Weighted clusters for the transverse-field Ising ferromagnet on a bond-depleted kagome lattice, J = (−1, −1, −1), h = 2

Spins 1/2 with Pauli matrices X, Y, Z sit on an infinite kagome lattice with 1/6 of its bonds removed. Its 2D cell has six sites (A, B, C1 to C4), and C2(1,0) is C2 shifted by (1,0) cells. Each cell's ten bonds form three symmetry classes:
class 1, J₁ = −1: A–C1, A–C2(1,0), A–C3(0,1), A–C4(1,1) (making four-arm stars)
class 2, J₂ = −1: B–C1, B–C2, B–C3, B–C4 (making four-arm stars)
class 3, J₃ = −1: C1–C2, C3–C4 (making dimers)
H = Σ J ZᵢZⱼ − h Σ Xᵢ counts each bond once, with h = 2. Bound the ground-state energy per site, e.

Bounds are rounded outwards (lower ones down, upper ones up). Unless stated otherwise, gaps and percentages come from the printed numbers.

Let z₁, z₂, z₃ be the means of ⟨ZZ⟩ over each class and x(A), x(B), x(C) those of ⟨X⟩ over each letter's sites. Then e = −(2/3)z₁ − (2/3)z₂ − (1/3)z₃ − (1/3)x(A) − (1/3)x(B) − (4/3)x(C). A site's X term anticommutes with its half of its bonds, of norm 2 at an A site, 2 at a B site and 1.5 at a C site. Their squares add, so e ≥ −(1/6)√(2² + 2²) − (1/6)√(2² + 2²) − (2/3)√(2² + 1.5²) ≥ −2.6095.

Any state bounds e from above. These repeat a unit along the given cell vectors, perhaps with commuting or disjoint gates on top, so that interval arithmetic can evaluate them on the infinite lattice.
optimized unit | repeated by | e ≤
six unentangled spins | (1,0) (0,1) | −2.2725
six spins with 10 commuting gates exp(−iθSᶻSᶻ), one a bond, in local axes | (1,0) (0,1) | −2.2965
one 12-site cluster | (1,1) (1,−1) | −2.2950
two 12-site clusters joined by four 4-site gates | (3,−1) (1,1) | −2.3014

For Anderson's cluster bound, spread one cell's total couplings, −4 for z₁, −4 for z₂, −2 for z₃, −2 for x(A), −2 for x(B) and −8 for x(C), over the matching terms in a cluster, to make an operator W. Averaged over its symmetry copies, ⟨W⟩ = 6e in the ground state, so e ≥ λ/6 for its lowest eigenvalue λ. The weights can be tuned, and other terms added with weights that cancel over equivalent places, since neither changes that average. These are five of 35 clusters tried with tuned weights, each the best trade-off of bound and simplicity in its size range, except III, picked as a weaker contrast:
I, C1 with its three neighbours and two further sites: C1, B, C2, A, C2(1,0), A(−1,0)
II, C1 with its three neighbours and four further sites: C1, B, C2, A, C3, C4, C3(0,1), A(−1,0)
III, a hexagon with two of its six neighbours: A, C1, C2, A(−1,0), C4(0,1), C3(0,1), B, B(0,1)
IV, a triangle with its four neighbours and four further sites: B, C1, C2, C3, C4, A, A(−1,0), C1(−1,0), C2(1,0), C3(−1,1), C4(1,1)
V, B with its four neighbours and eight further sites: B, C1, C2, C3, C4, A, A(−1,0), A(0,−1), A(−1,−1), C1(0,−1), C2(0,−1), C3(0,1), C4(0,1)

The table has certified lower bounds on e, with the number of free weights in brackets. The gap is from a row's best bound to the best trial state's energy, relative to that energy's magnitude, 2.3014.
cluster | sites | bonds by class | equal weights | tuned weights | added pair terms | added three-site terms | gap | seconds
I | 6 | 3+2+1 | −2.4342 | −2.3589 (6) | −2.3583 (18) | −2.3583 (52) | 2.5% | 0.2
II | 8 | 3+4+2 | −2.3890 | −2.3373 (11) | −2.3335 (44) | not run | 1.4% | 0.4
III | 8 | 4+4+2 | −2.3502 | none free | none free | none free | 2.1% | <0.1
IV | 11 | 6+4+2 | −2.4234 | −2.3241 (7) | −2.3220 (21) | not run | 0.90% | 2
V | 13 | 8+4+4 | −2.3626 | −2.3209 (3) | −2.3209 (10) | not run | 0.85% | 9
On V, tuned weights close 68% of the gap from −2.3626 and added pair terms none.

Number the sites of IV from 1 to 11. Each row's terms share its weight evenly.
for | terms | equal weight | mean in a ground state of that W | tuned weight
z₁ | 2–6, 3–7 | −4/3 | 0.511 | −2.8
z₁ | 6–9, 7–8 | −4/3 | 0.376 | −0.6
z₁ | 6–11, 7–10 | −4/3 | 0.376 | −0.6
z₂ | 1–2, 1–3 | −2 | 0.696 | −2.7
z₂ | 1–4, 1–5 | −2 | 0.672 | −1.3
z₃ | 2–3 | −1 | 0.741 | −1.9
z₃ | 4–5 | −1 | 0.694 | −0.1
x(A) | 6, 7 | −2 | 0.764 | −2
x(B) | 1 | −2 | 0.577 | −2
x(C) | 2, 3 | −2 | 0.546 | −6.6
x(C) | 4, 5 | −2 | 0.618 | −0.8
x(C) | 8, 9 | −2 | 0.919 | −0.3
x(C) | 10, 11 | −2 | 0.919 | −0.3
Equal weights let x(C) be 0.546 on site 2 but 0.919 on the equivalent site 10. Tuning gives these two terms the weights −3.3 and −0.15, and both means become 0.740 in a mixture of the tuned W's lowest states. With these rounded weights, interval Cholesky factorization proves W ≥ −13.9464, so e ≥ −2.3244. The table's −2.3241 comes from a separate certificate, with the weights tuned to seven decimals.

That optimum still tells apart operators that the lattice makes equivalent. Added terms equalize the sets (a) and (b) in turn, each the best of up to four tried, using three of the 14 further free weights.
set | added terms | mean just before its turn | weight
(a) | Y₂Y₆, Y₃Y₇ | −0.170 | −0.37
(a) | Y₆Y₉, Y₇Y₈ | −0.140 | 0.19
(a) | Y₆Y₁₁, Y₇Y₁₀ | −0.140 | 0.18
(b) | Y₂Y₃ | −0.155 | −0.22
(b) | Y₄Y₅ | −0.131 | 0.22
The 13 earlier weights are now −3.33, −0.33, −0.34, −2.69, −1.31, −2.38, 0.38, −2, −2, −7.45, −0.29, −0.13, −0.13. With this rounding, W ≥ −13.9335, so e ≥ −2.3223, a gain of 0.0021. With unrounded weights, the two steps bring 64% and 36% of the gain. The table's −2.3220 comes from a separate certificate, with all 21 free weights tuned to seven decimals.

The best lower bound is the table's entry for V with tuned weights, whose certificate isn't printed. So −2.3209 ≤ e ≤ −2.3014, which is 0.0289 to 0.0484 below the unentangled state's −2.2725. Quantum Monte Carlo on 960 sites at temperature 1/10 gives an uncertified −2.3030 ± 0.0003, 92% of the way from the lower bound to the upper.
uncertified mean | optimum of cluster V | best trial state | difference × coefficient in e
z₁ | 0.5296 | 0.5797 | −0.0334
z₂ | 0.5281 | 0.5926 | −0.0430
z₃ | 0.5057 | 0.5629 | −0.0191
x(A) | 0.7161 | 0.6163 | 0.0333
x(B) | 0.6733 | 0.6182 | 0.0184
x(C) | 0.7380 | 0.6906 | 0.0632
The last column adds up to 0.0194, which differs from cluster V's gap of 0.0195 owing to rounding.

Retuning cluster IV, without added terms, at other values of h gives these bounds, beside some of its uncertified means:
h | e ≥ | x(A) | x(B) | x(C)
0.5 | −1.7050 | 0.13 | 0.13 | 0.17
1 | −1.8211 | 0.27 | 0.26 | 0.34
1.5 | −2.0210 | 0.44 | 0.44 | 0.52
2.5 | −2.7262 | 0.86 | 0.84 | 0.87
3 | −3.1758 | 0.93 | 0.90 | 0.93
4 | −4.1237 | 0.97 | 0.96 | 0.97
Used as a trial state at another h, the original ground state has energy e + (−(1/6)x(A) − (1/6)x(B) − (2/3)x(C))(h − 2), which can't be below that row's bound. Since e ≤ −2.3014, h = 2.5 gives (1/6)x(A) + (1/6)x(B) + (2/3)x(C) ≤ (−2.7262 + 2.3014)/(−0.5) ≤ 0.850 and h = 1.5 gives (1/6)x(A) + (1/6)x(B) + (2/3)x(C) ≥ (−2.0210 + 2.3014)/0.5 ≥ 0.560.